# Onsager's bound, improved by the squares of the random-phase approximation: 3 electrons in 4 orbitals of H₂B···H···CH₂CH₃ with H1 1.39 Å from B and 1.32 Å from C5

The reacting complex H₂B···H···CH₂CH₃, with H1 1.39 Å from B and 1.32 Å from C5, in a straight line. We keep 3 electrons in 4 localized ROHF/6-31G orbitals of the doublet, and freeze the other 22. Filled in the mean field: 1 = σ(B–H1–C5). Half filled: 2 = sp(B) − sp(C5). Empty: 3 = p(B), 4 = σ*(B–H1–C5). The exchange integrals (pq|pq) listed below are rounded up, to keep the repulsion positive.

H = Σ h_pq E_pq + ½ Σ (pq|rs) (E_pq E_rs − δ_qr E_ps), where E_pq = a†_p↑ a_q↑ + a†_p↓ a_q↓. It is defined by these rounded integrals, in units of 10 millihartree, with h_pq = h_qp and (pq|rs) = (qp|rs) = (rs|pq). Any others are zero.
h11 = −155, h22 = −103, h33 = −82, h44 = −63, h12 = 3, h14 = 16, h24 = 3
(11|11) = 56, (11|22) = 43, (11|33) = 33, (11|44) = 56, (22|22) = 41, (22|33) = 32, (22|44) = 44, (33|33) = 48, (33|44) = 34, (44|44) = 60
(12|12) = 12, (13|13) = 2, (14|14) = 13, (23|23) = 3, (24|24) = 10, (34|34) = 2
(11|12) = −1, (11|14) = −11, (11|24) = −2, (22|12) = −2, (22|24) = −2, (33|12) = 9, (33|14) = 1, (33|24) = 9, (44|14) = −12, (44|24) = −2
(12|14) = −1, (12|24) = 9, (13|23) = 2, (13|34) = 1, (23|34) = 2

Proved bounds are rounded outwards, the gaps between them come from the printed numbers, and a number after “at most” is rounded up. Means, estimates and other approximate numbers below are rounded one at a time, so a list of them can miss its exact total in the last digit, and one that shows as zero may just be small. The bounds and gains that are used to compare choices come from unrounded coefficients, so a proof with rounded ones can differ from them. Choices that are combined are tuned again together, so their gains do not simply add.

The aim is to bound the lowest energy E of 3 electrons from below, by writing H as nonnegative operators plus a one-electron operator. Write E12 for E_pq with p = 1 and q = 2, n1 = E11, T12 = E12 + E21 and |A|² = A†A.

## The repulsion as a sum of squares

Measure the densities from their mean-field values: δn1 = n1 − 2, δn2 = n2 − 1, δn3 = n3 and δn4 = n4. Let X_pq be δn_p for p = q and T_pq for p < q, and W = ½ Σ (pq|rs) X_pq X_rs, summed over p ≤ q and r ≤ s. Then H − W = Σ h_pq E_pq + J − S. Here J is the mean field's Hartree potential less its Hartree energy, and S = ½ Σ (pr|rq) E_pq is the self-interaction:
J = −218.5 + 155 n1 + 127 n2 + 98 n3 + 156 n4 − 4 T12 − 22 T14 − 6 T24
S = 41.5 n1 + 33 n2 + 27.5 n3 + 42.5 n4 − 0.5 T12 − 6.5 T14 − 1.5 T24

Completing the square in each X in turn (a Cholesky factorization) writes W as a sum of squares of Hermitian operators, whose weights are all positive: δn1 28, δn2 4.0, δn3 11, δn4 1.9, T12 3.3, T13 1.0, T14 0.38, T23 0.50, T24 1.2, T34 0.25. Dropping W, as Onsager did, leaves
H ≥ −218.5 − 41.5 n1 − 9 n2 − 11.5 n3 + 50.5 n4 − 0.5 T12 + 0.5 T14 − 1.5 T24
A one-electron operator is least when the lowest eigenvectors of its matrix are filled with two electrons each. Its eigenvalues, rounded down, are −41.52, −11.5, −9.04 and 50.54, so E ≥ −218.5 − 2·41.52 − 11.5 = −313.04. Here and below, weights and slacks are shown rounded, but the weights' signs and the bounds on the eigenvalues were checked in exact arithmetic.

## A trial state

H is small enough to diagonalize numerically, so we use the ground state and its energy to choose a short trial state, allowing up to seven configurations and 26 determinants in all. For an upper bound, mix these configurations, where |2↑00⟩ means a†_1↑ a†_1↓ a†_2↑ acting on the vacuum, and so on:
φ1 = |2↑00⟩
φ2 = |↑↑0↓⟩ − 2|↑↓0↑⟩ + |↓↑0↑⟩
φ3 = |0↑02⟩
φ4 = |↑020⟩
The determinant |2↑00⟩ has the energy −2·155 − 103 + 56 + 2·43 − 12 = −283. By the Slater–Condon rules, the lower triangle of ⟨φi|H + 283|φj⟩ is
φ1: 0
φ2: −27, 618
φ3: 13, 27, 192
φ4: −2, 6, 0, 76
Take ψ = 100 φ1 + 5 φ2 − 7 φ3 + 2 φ4. Then ⟨ψ|H + 283|ψ⟩ = −22608 and ⟨ψ|ψ⟩ = 10203, so E ≤ −283 − 22608/10203 ≤ −285.21.

## Where the slack is

Dropping W treats every X as if it could stay at zero. But in |2↑00⟩ a transition density T_ia, from an orbital i to an emptier orbital a, has ⟨T_ia²⟩ = n_i − n_a, so the loss should be near ½ Σ (n_i − n_a)(ia|ia) = 0.5·12 + 2 + 13 + 0.5·3 + 0.5·10 = 27.5. The bounds are in fact about 27.83 apart, of which ⟨W⟩ in ψ is 23.04, and 4.79 is the one-electron operator's mean in ψ above its minimum.

## Squares that nearly vanish on the ground state

The de-excitation E_ia gives zero on the mean-field state, so a square built around it wastes little. With a little T_ia added, w E_ia + c T_ia = (w + c) E_ia + c E_ai has the form of an annihilation operator of the random-phase approximation. For any C = Σ c_pq X_pq and w > 0,
|w E_ia + C|²/w = w E_ai E_ia + ½ (T_ia C + C T_ia) + C²/w + ½ [E_ai − E_ia, C].
The two middle terms come out of W. The commutator is a one-electron operator, by [E_pq, E_rs] = δ_qr E_ps − δ_ps E_rq. The first term has to be paid for by the gap between the two orbitals' levels, which are the coefficients of n_i and n_a in the bound on H above. The operator E_ai E_ia is at most 2, and vanishes if a is empty or i is full, so for any split w = u + v with u, v ≥ 0,
2u (2 − n_i) + 2v n_a − w E_ai E_ia ≥ 0.
Subtracting this from H raises level i by 2u and lowers level a by 2v. For an estimate take C = c T_ia alone. It uses up the term ½ K T_ia² of W, where K = (ia|ia), when c + c²/w = K/2, and its commutator c (n_a − n_i) then gains c for each electron that i has more than a. The levels meet when 2w + 2c reaches their gap Δ, which gives c = KΔ/(2K + 2Δ).

| excitation i → a | K | Δ | c | w | estimated gain |
| --- | --- | --- | --- | --- | --- |
| 1 → 2 | 12 | 32.5 | 4.4 | 11.9 | 4.4 |
| 1 → 3 | 2 | 30 | 0.94 | 14.1 | 1.9 |
| 1 → 4 | 13 | 92 | 5.7 | 40.3 | 11.4 |
| 2 → 3 | 3 | −2.5 | none | none | none |
| 2 → 4 | 10 | 59.5 | 4.3 | 25.5 | 4.3 |

Excitations that share an orbital have to share its distance from the Fermi level, so begin with the best set that share none, leaving out any that gains under a tenth as much as the largest. That is 1 → 4 alone, for an estimated gain of 11.4. Once T_ia² is used up, W can stay positive only if its other terms with T_ia go too. So each further X_pq enters C with about (ia|pq)/(1 + 2c/w), less whatever any other squares already take of that coupling. Since all the levels have to fit around one Fermi level, we take w and its split into u and v from a numerical optimization of every coefficient, and then tune them to suit this rule for C.

For 1 → 4 take u = 11 and v = 27:
44 − 22 n1 + 54 n4 − 38 E41E14 ≥ 0
|38 E14 + C14|²/38 ≥ 0, with C14 = 5.65 T14 − 8.5 δn1 + 0.8 δn3 − 9.2 δn4 − 0.8 T12
½ [E41 − E14, C14] = −5.65 n1 + 5.65 n4 + 0.35 T14 − 0.4 T24

Subtract all these nonnegative operators from H. An exact Cholesky factorization confirms that what remains of W is still a sum of squares. Its terms in the T_ia² are roughly
6.0 T12² + 1.0 T13² + 0.0099 T14² + 1.5 T23² + 5.0 T24²
Dropping it leaves
H ≥ −262.5 − 13.85 n1 − 9 n2 − 11.5 n3 − 9.15 n4 − 0.5 T12 + 0.15 T14 − 1.1 T24
Its eigenvalues, rounded down, are −13.91, −11.5, −10.17 and −7.94, so E ≥ −262.5 − 2·13.91 − 11.5 = −301.82.

The lower bound is at most 16.61 below the upper bound. Evaluating each nonnegative part in ψ shows where that slack lies.

| part | slack |
| --- | --- |
| the bound on E41E14 | 1.49 |
| the square for 1 → 4 | 0.37 |
| what remains of W | 12.01 |
| the one-electron part | 2.73 |
| rounding of the total and of the rows above | 0.01 |

## What to add next

- A square for another excitation takes its exchange integral out of W, but competes for the same gaps.
- The bound on E_ai E_ia is loose when both electrons have moved from i to a. Squares of pair operators can put that slack to use. A plain square leaves a loss of K − 2c = K²/(K + Δ), which is roughly twice the pair's true correlation energy, so they should win back about half of that.
- Any sum q of the δn is an integer, so q(q + 1) ≥ 0 and q(q − 1) ≥ 0. Subtracting a multiple of the first spends some of W to lower those orbitals' levels, and of the second to raise them, which can leave more room for u and v.
- A leftover term in T_ia lets the one-electron part mix i and a without paying any repulsion. Centring the squares on another density adds that density's potential, which can cancel the term.

With every coefficient optimized numerically, the inequalities used so far would give about −301.70. The table has a selection of candidates. The last column is how much each candidate would add to that, optimized in the same way (computed, not proved).

| candidate | evidence | gain |
| --- | --- | --- |
| a square for 1 → 2 | what remains of W's T12² term is 6.2 in ψ, and level 2 is now 4.9 above level 1 | 5.02 |
| a square for 1 → 3 | what remains of W's T13² term is 2.0 in ψ, and level 3 is now 2.4 above level 1 | 0.65 |
| a square for 2 → 3 | what remains of W's T23² term is 1.5 in ψ, and level 3 is now 2.5 below level 2 | 0.18 |
| a square for 2 → 4 | what remains of W's T24² term is 5.1 in ψ, and level 4 is now 0.2 below level 2 | 0.01 |
| pair squares for 1 → 4 | ½ K²/(K + Δ) ≈ 0.80 | 0.71 |
| a downward shift of levels 1 and 4 | now at −13.9 and −9.2 | 0.00 |
| an upward shift of levels 1 and 4 | now at −13.9 and −9.2 | 0.00 |
| a downward shift of level 2 | now at −9.0 | 1.75 |
| an upward shift of level 3 | now at −11.5 | 2.18 |
| new centres | T24 has the coefficient −1.1, and level 4 is now 0.2 below level 2 | 2.43 |

Go through the best candidates in order of gain, keeping each that still adds enough to those already kept, up to three now and two more in a second and last round. What counts as enough is set afresh in each round, from its best gain and the distance to the upper bound. Take a square for 1 → 2 and new centres, for a bound of about −295.61. We also tried an upward shift of level 3 and a downward shift of level 2, each on top of the two taken, but the gains were only 0.00 and 0.00.

After that the others would add: a square for 1 → 3, 1.26; a square for 2 → 3, 0.81; a square for 2 → 4, 2.21; pair squares for 1 → 4, 0.82; a downward shift of levels 1 and 4, 0.05; an upward shift of levels 1 and 4, 0.00; a downward shift of level 2, 0.00; an upward shift of level 3, 0.00.

Take a square for 2 → 4 and a square for 1 → 3 as well, for a bound of about −292.29.

## The improved proof

Start again from Onsager's form of H, with new weights and with operators D in place of the C. The weights are found as before, and the D follow the same rule as the C. With that rule and the rounding, the proof can fall short of the optimized bound.

For 1 → 4 take u = 0 and v = 18.3:
36.6 n4 − 18.3 E41E14 ≥ 0
|18.3 E14 + D14|²/18.3 ≥ 0, with D14 = 5.08 T14 − 7.1 δn1 + 0.7 δn3 − 7.7 δn4 − 0.5 T12 + 0.04 T24
½ [E41 − E14, D14] = −5.08 n1 + 5.08 n4 − 0.02 T12 + 0.3 T14 − 0.25 T24

For 1 → 2 take u = 8.7 and v = 0:
34.8 − 17.4 n1 − 8.7 E21E12 ≥ 0
|8.7 E12 + D12|²/8.7 ≥ 0, with D12 = 3.7 T12 − 0.4 δn1 − 0.8 δn2 + 3.6 δn3 + 0.1 δn4 − 0.12 T14 + 2.63 T24
½ [E21 − E12, D12] = −3.7 n1 + 3.7 n2 + 0.2 T12 − 1.315 T14 − 0.06 T24

For 2 → 4 take u = 0 and v = 7.6:
15.2 n4 − 7.6 E42E24 ≥ 0
|7.6 E24 + D24|²/7.6 ≥ 0, with D24 = 3 T24 − δn1 − 0.8 δn2 + 3.8 δn3 − 1.1 δn4 + 2.3 T12 + 0.01 T14
½ [E42 − E24, D24] = −3 n2 + 3 n4 − 0.005 T12 + 1.15 T14 + 0.15 T24

For 1 → 3 take u = 2 and v = 0:
8 − 4 n1 − 2 E31E13 ≥ 0
|2 E13 + D13|²/2 ≥ 0, with D13 = 0.73 T13 + 1.2 T23 + 0.6 T34
½ [E31 − E13, D13] = −0.73 n1 + 0.73 n3 − 0.6 T12 − 0.3 T14

To recentre, replace each X by X − x in the D and in what remains of W, and each E_ia in its square by E_ia − x_ia/2. These squares stay nonnegative, and the commutators don't change. The x are tuned numerically along with the weights, and x_ia tends to have the opposite sign to the leftover coefficient of T_ia:
−0.06 for δn1, −0.1 for δn2, 0.12 for δn3, 0.04 for δn4, −0.12 for T12, −0.04 for T14, 0.08 for T24
The old squares minus the new ones is linear in the X, and joins the one-electron part. It is Σ (pq|rs) x_pq (X_rs − ½ x_rs) + ½ Σ w x_ia (T_ia − ½ x_ia). That comes to
2.9102 − 1.06 n1 − n2 + 1.54 n3 − 0.96 n4 + 0.138 T12 − 0.466 T14 + 1.344 T24

Subtract all these nonnegative operators from H. An exact Cholesky factorization confirms that what remains of W is still a sum of squares. Its terms in the T_ia² are roughly
0.017 T12² + 0.0036 T13² + 0.0081 T14² + 0.78 T23² + 0.021 T24²
Dropping it leaves
H ≥ −258.3898 − 11.65 n1 − 10.7 n2 − 10.69 n3 − 10.34 n4 + 0.063 T12 + 0.199 T14 + 0.004 T24
Its eigenvalues, rounded down, are −11.69, −10.7, −10.69 and −10.31, so E ≥ −258.3898 − 2·11.69 − 10.7 = −292.4698.

The lower bound is at most 7.26 below the upper bound. Evaluating each nonnegative part in ψ shows where that slack lies.

| part | slack |
| --- | --- |
| the bound on E41E14 | 0.71 |
| the square for 1 → 4 | 1.29 |
| the bound on E21E12 | 0.20 |
| the square for 1 → 2 | 1.35 |
| the bound on E42E24 | 0.17 |
| the square for 2 → 4 | 1.10 |
| the bound on E31E13 | 0.10 |
| the square for 1 → 3 | 1.18 |
| what remains of W | 1.05 |
| the one-electron part | 0.11 |

## Result

So, rounding outwards, −292.47 ≤ E ≤ −285.21 is proved for this Hamiltonian. The window is 7.26 wide (about 73 millihartree), against the 2.21 by which the upper bound lies below the mean-field determinant. Diagonalizing in floating point gives E ≈ −285.29, which isn't part of the proof.

# The same method for 3 electrons in 4 orbitals of H₂B···H···CH₂CH₃ with H1 1.86 Å from B and 1.13 Å from C5

The reacting complex H₂B···H···CH₂CH₃, with H1 1.86 Å from B and 1.13 Å from C5, in a straight line. We keep 3 electrons in 4 localized ROHF/6-31G orbitals of the doublet, and freeze the other 22. Filled in the mean field: 1 = σ(H1–C5). Half filled: 2 = sp(B). Empty: 3 = p(B), 4 = σ*(H1–C5). The exchange integrals (pq|pq) listed below are rounded up, to keep the repulsion positive.

H = Σ h_pq E_pq + ½ Σ (pq|rs) (E_pq E_rs − δ_qr E_ps), where E_pq = a†_p↑ a_q↑ + a†_p↓ a_q↓. It is defined by these rounded integrals, in units of 10 millihartree, with h_pq = h_qp and (pq|rs) = (qp|rs) = (rs|pq). Any others are zero.
h11 = −160, h22 = −94, h33 = −74, h44 = −66, h12 = 2, h14 = −10, h24 = −9
(11|11) = 65, (11|22) = 33, (11|33) = 23, (11|44) = 62, (22|22) = 48, (22|33) = 42, (22|44) = 34, (33|33) = 48, (33|44) = 25, (44|44) = 64
(12|12) = 5, (13|13) = 1, (14|14) = 16, (23|23) = 4, (24|24) = 5, (34|34) = 1
(11|12) = −7, (11|14) = 4, (11|24) = 6, (22|12) = 5, (22|14) = 4, (22|24) = −5, (33|12) = 5, (33|14) = 3, (33|24) = −7, (44|12) = −5, (44|14) = 6, (44|24) = 6
(12|14) = 4, (12|24) = −3, (13|23) = 1, (14|24) = −3, (23|34) = −1

The aim is to bound the lowest energy E of 3 electrons from below, by writing H as nonnegative operators plus a one-electron operator.

## The repulsion as a sum of squares

Measure the densities from their mean-field values: δn1 = n1 − 2, δn2 = n2 − 1, δn3 = n3 and δn4 = n4. Then H − W = Σ h_pq E_pq + J − S.
J = −220 + 163 n1 + 114 n2 + 88 n3 + 158 n4 − 9 T12 + 12 T14 + 7 T24
S = 43.5 n1 + 31 n2 + 27 n3 + 43 n4 − 2 T12 + 3.5 T14 + 2 T24

Completing the square in each X in turn (a Cholesky factorization) writes W as a sum of squares of Hermitian operators, whose weights are all positive: δn1 33, δn2 16, δn3 5.2, δn4 2.3, T12 0.80, T13 0.50, T14 3.7, T23 1.5, T24 0.56, T34 0.33. Dropping W, as Onsager did, leaves
H ≥ −220 − 40.5 n1 − 11 n2 − 13 n3 + 49 n4 − 5 T12 − 1.5 T14 − 4 T24
Its eigenvalues, rounded down, are −41.38, −13, −10.41 and 49.28, so E ≥ −220 − 2·41.38 − 13 = −315.76.

## A trial state

H is small enough to diagonalize numerically, so we use the ground state and its energy to choose a short trial state, allowing up to seven configurations and 26 determinants in all. For an upper bound, mix these configurations, where |2↑00⟩ means a†_1↑ a†_1↓ a†_2↑ acting on the vacuum, and so on:
φ1 = |2↑00⟩
φ2 = |0↑02⟩
φ3 = |↑↑0↓⟩ − 2|↑↓0↑⟩ + |↓↑0↑⟩
φ4 = |020↑⟩
φ5 = |↑002⟩
The determinant |2↑00⟩ has the energy −2·160 − 94 + 65 + 2·33 − 5 = −288. By the Slater–Condon rules, the lower triangle of ⟨φi|H + 288|φj⟩ is
φ1: 0
φ2: 16, 189
φ3: 9, −9, 516
φ4: −4, 8, −15, 145
φ5: 3, −5, 9, 3, 168
Take ψ = 100 φ1 − 9 φ2 − 2 φ3 + 3 φ4 − 2 φ5. Then ⟨ψ|H + 288|ψ⟩ = −17370 and ⟨ψ|ψ⟩ = 10118, so E ≤ −288 − 17370/10118 ≤ −289.71.

## Where the slack is

Dropping W treats every X as if it could stay at zero. But in |2↑00⟩ a transition density T_ia, from an orbital i to an emptier orbital a, has ⟨T_ia²⟩ = n_i − n_a, so the loss should be near ½ Σ (n_i − n_a)(ia|ia) = 0.5·5 + 1 + 16 + 0.5·4 + 0.5·5 = 24. The bounds are in fact about 26.05 apart, of which ⟨W⟩ in ψ is 20.54, and 5.50 is the one-electron operator's mean in ψ above its minimum. Rounding accounts for the remaining 0.01.

## Squares that nearly vanish on the ground state

| excitation i → a | K | Δ | c | w | estimated gain |
| --- | --- | --- | --- | --- | --- |
| 1 → 2 | 5 | 29.5 | 2.14 | 12.6 | 2.1 |
| 1 → 3 | 1 | 27.5 | 0.5 | 13.3 | 1.0 |
| 1 → 4 | 16 | 89.5 | 6.8 | 38.0 | 13.6 |
| 2 → 3 | 4 | −2 | none | none | none |
| 2 → 4 | 5 | 60 | 2.3 | 27.7 | 2.3 |

Excitations that share an orbital have to share its distance from the Fermi level, so begin with the best set that share none, leaving out any that gains under a tenth as much as the largest. That is 1 → 4 alone, for an estimated gain of 13.6. Once T_ia² is used up, W can stay positive only if its other terms with T_ia go too. So each further X_pq enters C with about (ia|pq)/(1 + 2c/w), less whatever any other squares already take of that coupling.

For 1 → 4 take u = 0 and v = 24:
48 n4 − 24 E41E14 ≥ 0
|24 E14 + C14|²/24 ≥ 0, with C14 = 6.32 T14 + 2.6 δn1 + 2.6 δn2 + 2 δn3 + 3.9 δn4 + 2.6 T12 − 2 T24
½ [E41 − E14, C14] = −6.32 n1 + 6.32 n4 + T12 − 0.65 T14 + 1.3 T24

Subtract all these nonnegative operators from H. An exact Cholesky factorization confirms that what remains of W is still a sum of squares. Its terms in the T_ia² are roughly
2.2 T12² + 0.50 T13² + 0.016 T14² + 2.0 T23² + 2.3 T24²
Dropping it leaves
H ≥ −220 − 34.18 n1 − 11 n2 − 13 n3 − 5.32 n4 − 6 T12 − 0.85 T14 − 5.3 T24
Its eigenvalues, rounded down, are −35.79, −13, −12.76 and −1.97, so E ≥ −220 − 2·35.79 − 13 = −304.58.

The lower bound is at most 14.87 below the upper bound.

| part | slack |
| --- | --- |
| the bound on E41E14 | 0.55 |
| the square for 1 → 4 | 1.20 |
| what remains of W | 7.39 |
| the one-electron part | 5.73 |

## What to add next

With every coefficient optimized numerically, the inequalities used so far would give about −304.30. The table has a selection of candidates. The last column is how much each candidate would add to that, optimized in the same way (computed, not proved).

| candidate | evidence | gain |
| --- | --- | --- |
| a square for 1 → 2 | what remains of W's T12² term is 2.2 in ψ, and level 2 is now 23.2 above level 1 | 4.18 |
| a square for 1 → 3 | what remains of W's T13² term is 1.0 in ψ, and level 3 is now 21.2 above level 1 | 0.50 |
| a square for 2 → 3 | what remains of W's T23² term is 2.0 in ψ, and level 3 is now 2.0 below level 2 | 0.15 |
| a square for 2 → 4 | what remains of W's T24² term is 2.3 in ψ, and level 4 is now 5.7 above level 2 | 0.30 |
| pair squares for 1 → 4 | ½ K²/(K + Δ) ≈ 1.21 | 1.08 |
| a downward shift of levels 1 and 4 | now at −34.2 and −5.3 | 0.24 |
| a downward shift of level 2 | now at −11.0 | 1.50 |
| an upward shift of level 2 | now at −11.0 | 0.00 |
| an upward shift of level 3 | now at −13.0 | 1.54 |
| new centres | T24 has the coefficient −5.3, and level 4 is now 5.7 above level 2 | 1.74 |

Take a square for 1 → 2, new centres and pair squares for 1 → 4, for a bound of about −298.02. We also tried an upward shift of level 3 and a downward shift of level 2, each on top of the first two, but the gains were only 0.01 and 0.00.

After that the others would add: a square for 1 → 3, 0.71; a square for 2 → 3, 0.49; a square for 2 → 4, 2.48; a downward shift of levels 1 and 4, 0.00; a downward shift of level 2, 0.00; an upward shift of level 2, 0.00; an upward shift of level 3, 0.00.

Take a square for 2 → 4 as well, for a bound of about −295.54.

## The improved proof

Start again from Onsager's form of H, with new weights and with operators D in place of the C.

With the pair operator P_p = a_p↓ a_p↑, the bound on E_ai E_ia still holds after subtracting 2u |P_i†|² + 2v |P_a|². Put in their place 2u |P_i† + t P_a†|² + 2v |P_a + t P_i|², which nearly vanish if −t is near the amplitude for moving the pair from i to a. Since 2 (P_a†P_i + P_i†P_a) = T_ia² − 2 E_ai E_ia + n_a − n_i, 2|P_i|² ≤ n_i and 2|P_a†|² ≤ 2 − n_a, that gives
2u (2 − n_i) + 2v n_a + ½ s (T_ia² + n_a − n_i) + u t² (2 − n_a) + v t² n_i − w E_ai E_ia ≥ 0,
where s = 2 (u + v) t and w = u + v + s. We round u t² and v t² up.

For 1 → 4 take u = 0.3, v = 16.5 and s = 5.1, so that t ≈ 0.15:
1.22 − 2.76 n1 + 35.54 n4 + 2.55 T14² − 21.9 E41E14 ≥ 0
|21.9 E14 + D14|²/21.9 ≥ 0, with D14 = 4.48 T14 + 3.4 δn1 + 2.5 δn2 + 1.7 δn3 + 4.8 δn4 + 2.31 T12 − 1.73 T24
½ [E41 − E14, D14] = −4.48 n1 + 4.48 n4 + 0.865 T12 − 0.7 T14 + 1.155 T24

For 1 → 2 take u = 9.3 and v = 0:
37.2 − 18.6 n1 − 9.3 E21E12 ≥ 0
|9.3 E12 + D12|²/9.3 ≥ 0, with D12 = 1.81 T12 − 5 δn1 + 2.8 δn2 + 2.7 δn3 − 3.7 δn4 + 0.49 T14 − 1.01 T24
½ [E21 − E12, D12] = −1.81 n1 + 1.81 n2 − 3.9 T12 + 0.505 T14 + 0.245 T24

For 2 → 4 take u = 0 and v = 7.8:
15.6 n4 − 7.8 E42E24 ≥ 0
|7.8 E24 + D24|²/7.8 ≥ 0, with D24 = 1.82 T24 + 3.7 δn1 − 2.7 δn2 − 4.2 δn3 + 4.1 δn4 − 0.84 T12 − 0.31 T14
½ [E42 − E24, D24] = −1.82 n2 + 1.82 n4 + 0.155 T12 − 0.42 T14 − 3.4 T24

To recentre, replace each X by X − x in the D and in what remains of W, and each E_ia in its square by E_ia − x_ia/2. The x are tuned numerically along with the weights, and x_ia tends to have the opposite sign to the leftover coefficient of T_ia:
−0.04 for δn1, −0.2 for δn2, 0.2 for δn3, 0.04 for δn4, 0.22 for T12, 0.04 for T14, 0.26 for T24
The old squares minus the new ones is linear in the X, and joins the one-electron part. It is Σ (pq|rs) x_pq (X_rs − ½ x_rs) + ½ Σ (w − 2s) x_ia (T_ia − ½ x_ia). That comes to
4.53497 − 1.94 n1 − 1.2 n2 + 0.68 n3 − 1.02 n4 + 1.583 T12 + 0.854 T14 + 1.134 T24

Subtract all these nonnegative operators from H. An exact Cholesky factorization confirms that what remains of W is still a sum of squares. Its terms in the T_ia² are roughly
0.0036 T12² + 0.50 T13² + 0.015 T14² + 2.0 T23² + 0.0090 T24²
Dropping it leaves
H ≥ −253.88503 − 14.79 n1 − 12.19 n2 − 12.32 n3 − 9.46 n4 − 0.537 T12 − 0.031 T14 − 0.866 T24
Its eigenvalues, rounded down, are −14.91, −12.33, −12.32 and −9.21, so E ≥ −253.88503 − 2·14.91 − 12.33 = −296.03503.

The lower bound is at most 6.33 below the upper bound.

| part | slack |
| --- | --- |
| the bound on E41E14 | 0.27 |
| the square for 1 → 4 | 0.54 |
| the bound on E21E12 | 0.26 |
| the square for 1 → 2 | 0.60 |
| the bound on E42E24 | 0.22 |
| the square for 2 → 4 | 0.59 |
| what remains of W | 3.37 |
| the one-electron part | 0.48 |

## Result

So, rounding outwards, −296.04 ≤ E ≤ −289.71 is proved for this Hamiltonian. The window is 6.33 wide (about 63 millihartree), against the 1.71 by which the upper bound lies below the mean-field determinant. Diagonalizing in floating point gives E ≈ −289.77, which isn't part of the proof.

# The same method for 3 electrons in 4 orbitals of H₂B···H···CH₂CH₃ with H1 2.46 Å from B and 1.09 Å from C5

The reacting complex H₂B···H···CH₂CH₃, with H1 2.46 Å from B and 1.09 Å from C5, in a straight line. We keep 3 electrons in 4 localized ROHF/6-31G orbitals of the doublet, and freeze the other 22. Filled in the mean field: 1 = σ(H1–C5). Half filled: 2 = sp(B). Empty: 3 = p(B), 4 = σ*(H1–C5). The exchange integrals (pq|pq) listed below are rounded up, to keep the repulsion positive.

H = Σ h_pq E_pq + ½ Σ (pq|rs) (E_pq E_rs − δ_qr E_ps), where E_pq = a†_p↑ a_q↑ + a†_p↓ a_q↓. It is defined by these rounded integrals, in millihartree, with h_pq = h_qp and (pq|rs) = (qp|rs) = (rs|pq). Any others are zero.
h11 = −1551, h22 = −826, h33 = −656, h44 = −652, h12 = 16, h14 = −60, h24 = −65
(11|11) = 677, (11|22) = 238, (11|33) = 184, (11|44) = 633, (22|22) = 505, (22|33) = 426, (22|44) = 252, (33|33) = 481, (33|44) = 195, (44|44) = 638
(12|12) = 10, (13|13) = 1, (14|14) = 158, (23|23) = 40, (24|24) = 15, (34|34) = 2
(11|12) = −43, (11|14) = 17, (11|24) = 41, (22|12) = 27, (22|14) = 39, (22|24) = −42, (33|12) = 20, (33|14) = 26, (33|24) = −42, (44|12) = −34, (44|14) = 27, (44|24) = 40
(12|14) = 18, (12|24) = −7, (13|23) = 3, (14|24) = −13, (23|34) = −7

The aim is to bound the lowest energy E of 3 electrons from below, by writing H as nonnegative operators plus a one-electron operator.

## The repulsion as a sum of squares

Measure the densities from their mean-field values: δn1 = n1 − 2, δn2 = n2 − 1, δn3 = n3 and δn4 = n4. Then H − W = Σ h_pq E_pq + J − S.
J = −2082.5 + 1592 n1 + 981 n2 + 794 n3 + 1518 n4 − 59 T12 + 73 T14 + 40 T24
S = 423 n1 + 285 n2 + 262 n3 + 406.5 n4 − 13 T12 + 18.5 T14 + 4.5 T24

Completing the square in each X in turn (a Cholesky factorization) writes W as a sum of squares of Hermitian operators, whose weights are all positive: δn1 339, δn2 211, δn3 61, δn4 22, T12 1.3, T13 0.50, T14 35, T23 16, T24 0.40, T34 0.21. Dropping W, as Onsager did, leaves
H ≥ −2082.5 − 382 n1 − 130 n2 − 124 n3 + 459.5 n4 − 30 T12 − 5.5 T14 − 29.5 T24
Its eigenvalues, rounded down, are −385.7, −127.9, −124 and 460.9, so E ≥ −2082.5 − 2·385.7 − 127.9 = −2981.8.

## A trial state

H is small enough to diagonalize numerically, so we use the ground state and its energy to choose a short trial state, allowing up to seven configurations and 26 determinants in all. For an upper bound, mix these configurations, where |2↑00⟩ means a†_1↑ a†_1↓ a†_2↑ acting on the vacuum, and so on:
φ1 = |2↑00⟩
φ2 = |0↑02⟩
The determinant |2↑00⟩ has the energy −2·1551 − 826 + 677 + 2·238 − 10 = −2785. By the Slater–Condon rules, the lower triangle of ⟨φi|H + 2785|φj⟩ is
φ1: 0
φ2: 158, 1782
Take ψ = 50 φ1 − 4 φ2. Then ⟨ψ|H + 2785|ψ⟩ = −34688 and ⟨ψ|ψ⟩ = 2516, so E ≤ −2785 − 34688/2516 ≤ −2798.7.

## Where the slack is

Dropping W treats every X as if it could stay at zero. But in |2↑00⟩ a transition density T_ia, from an orbital i to an emptier orbital a, has ⟨T_ia²⟩ = n_i − n_a, so the loss should be near ½ Σ (n_i − n_a)(ia|ia) = 0.5·10 + 1 + 158 + 0.5·40 + 0.5·15 = 191.5. The bounds are in fact about 183.1 apart, of which ⟨W⟩ in ψ is 167.0, and 16.0 is the one-electron operator's mean in ψ above its minimum. Rounding accounts for the remaining 0.1.

## Squares that nearly vanish on the ground state

| excitation i → a | K | Δ | c | w | estimated gain |
| --- | --- | --- | --- | --- | --- |
| 1 → 2 | 10 | 252 | 5 | 121 | 5 |
| 1 → 3 | 1 | 258 | 0.5 | 129 | 1 |
| 1 → 4 | 158 | 841.5 | 66.5 | 354 | 133 |
| 2 → 3 | 40 | 6 | 3 | 0 | 3 |
| 2 → 4 | 15 | 589.5 | 7.3 | 287 | 7 |

Excitations that share an orbital have to share its distance from the Fermi level, so begin with the best set that share none, leaving out any that gains under a tenth as much as the largest. That is 1 → 4 alone, for an estimated gain of 133. Once T_ia² is used up, W can stay positive only if its other terms with T_ia go too. So each further X_pq enters C with about (ia|pq)/(1 + 2c/w), less whatever any other squares already take of that coupling.

For 1 → 4 take u = 21 and v = 190:
84 − 42 n1 + 380 n4 − 211 E41E14 ≥ 0
|211 E14 + C14|²/211 ≥ 0, with C14 = 61 T14 + 11 δn1 + 25 δn2 + 16 δn3 + 17 δn4 + 11 T12 − 8 T24
½ [E41 − E14, C14] = −61 n1 + 61 n4 + 4 T12 − 3 T14 + 5.5 T24

Subtract all these nonnegative operators from H. An exact Cholesky factorization confirms that what remains of W is still a sum of squares. Its terms in the T_ia² are roughly
4.4 T12² + 0.50 T13² + 0.36 T14² + 20 T23² + 7.2 T24²
Dropping it leaves
H ≥ −2166.5 − 279 n1 − 130 n2 − 124 n3 + 18.5 n4 − 34 T12 − 2.5 T14 − 35 T24
Its eigenvalues, rounded down, are −286.8, −130.3, −124 and 26.4, so E ≥ −2166.5 − 2·286.8 − 130.3 = −2870.4.

The lower bound is at most 71.7 below the upper bound.

| part | slack |
| --- | --- |
| the bound on E41E14 | 2.7 |
| the square for 1 → 4 | 15.4 |
| what remains of W | 33.9 |
| the one-electron part | 19.7 |

## What to add next

With every coefficient optimized numerically, the inequalities used so far would give about −2869.6. The table has a selection of candidates. The last column is how much each candidate would add to that, optimized in the same way (computed, not proved).

| candidate | evidence | gain |
| --- | --- | --- |
| a square for 1 → 2 | what remains of W's T12² term is 4 in ψ, and level 2 is now 149 above level 1 | 14.6 |
| a square for 1 → 3 | what remains of W's T13² term is 1 in ψ, and level 3 is now 155 above level 1 | 1.7 |
| a square for 2 → 3 | what remains of W's T23² term is 20 in ψ, and level 3 is now 6 above level 2 | 3.2 |
| a square for 2 → 4 | what remains of W's T24² term is 7 in ψ, and level 4 is now 149 above level 2 | 13.0 |
| pair squares for 1 → 4 | ½ K²/(K + Δ) ≈ 12.5 | 12.6 |
| a downward shift of levels 1 and 4 | now at −279 and 19 | 0.0 |
| a downward shift of level 2 | now at −130 | 0.0 |
| an upward shift of level 2 | now at −130 | 0.0 |
| an upward shift of level 3 | now at −124 | 0.0 |
| new centres | T24 has the coefficient −35, and level 4 is now 149 above level 2 | 1.3 |

Take a square for 1 → 2, a square for 2 → 4 and pair squares for 1 → 4, for a bound of about −2828.2.

After that the others would add: a square for 1 → 3, 1.1; a square for 2 → 3, 1.5; a downward shift of levels 1 and 4, 0.0; a downward shift of level 2, 0.0; an upward shift of level 2, 0.0; an upward shift of level 3, 0.0; new centres, 0.7. None of these is much more than a tenth of the distance to the upper bound, so stop there.

## The improved proof

Start again from Onsager's form of H, with new weights and with operators D in place of the C.

For 1 → 4 take u = 31, v = 190 and s = 60, so that t ≈ 0.14:
125.2 − 88.4 n1 + 409.4 n4 + 30 T14² − 281 E41E14 ≥ 0
|281 E14 + D14|²/281 ≥ 0, with D14 = 42.4 T14 + 15 δn1 + 29 δn2 + 19 δn3 + 22 δn4 + 13 T12 − 9.2 T24
½ [E41 − E14, D14] = −42.4 n1 + 42.4 n4 + 4.6 T12 − 3.5 T14 + 6.5 T24

For 1 → 2 take u = 35 and v = 0:
140 − 70 n1 − 35 E21E12 ≥ 0
|35 E12 + D12|²/35 ≥ 0, with D12 = 3.7 T12 − 33 δn1 + 17 δn2 + 12 δn3 − 27 δn4 + 0.8 T14 − 2.1 T24
½ [E21 − E12, D12] = −3.7 n1 + 3.7 n2 − 25 T12 + 1.05 T14 + 0.4 T24

For 2 → 4 take u = 0 and v = 47:
94 n4 − 47 E42E24 ≥ 0
|47 E24 + D24|²/47 ≥ 0, with D24 = 6.2 T24 + 30 δn1 − 30 δn2 − 31 δn3 + 30 δn4 − 2.8 T12 − 0.8 T14
½ [E42 − E24, D24] = −6.2 n2 + 6.2 n4 + 0.4 T12 − 1.4 T14 − 30 T24

Subtract all these nonnegative operators from H. An exact Cholesky factorization confirms that what remains of W is still a sum of squares. Its terms in the T_ia² are roughly
0.14 T12² + 0.50 T13² + 0.17 T14² + 20 T23² + 0.055 T24²
Dropping it leaves
H ≥ −2347.7 − 177.5 n1 − 127.5 n2 − 124 n3 − 92.5 n4 − 10 T12 − 1.65 T14 − 6.4 T24
Its eigenvalues, rounded down, are −179.6, −126.7, −124 and −91.4, so E ≥ −2347.7 − 2·179.6 − 126.7 = −2833.6.

The lower bound is at most 34.9 below the upper bound.

| part | slack |
| --- | --- |
| the bound on E41E14 | 1.6 |
| the square for 1 → 4 | 2.8 |
| the bound on E21E12 | 0.7 |
| the square for 1 → 2 | 0.8 |
| the bound on E42E24 | 0.9 |
| the square for 2 → 4 | 1.4 |
| what remains of W | 22.1 |
| the one-electron part | 4.5 |
| rounding of the total and of the rows above | 0.1 |

## Result

So −2833.6 ≤ E ≤ −2798.7 is proved for this Hamiltonian. The window is 34.9 millihartree wide, against the 13.7 by which the upper bound lies below the mean-field determinant. Diagonalizing in floating point gives E ≈ −2799.6, which isn't part of the proof.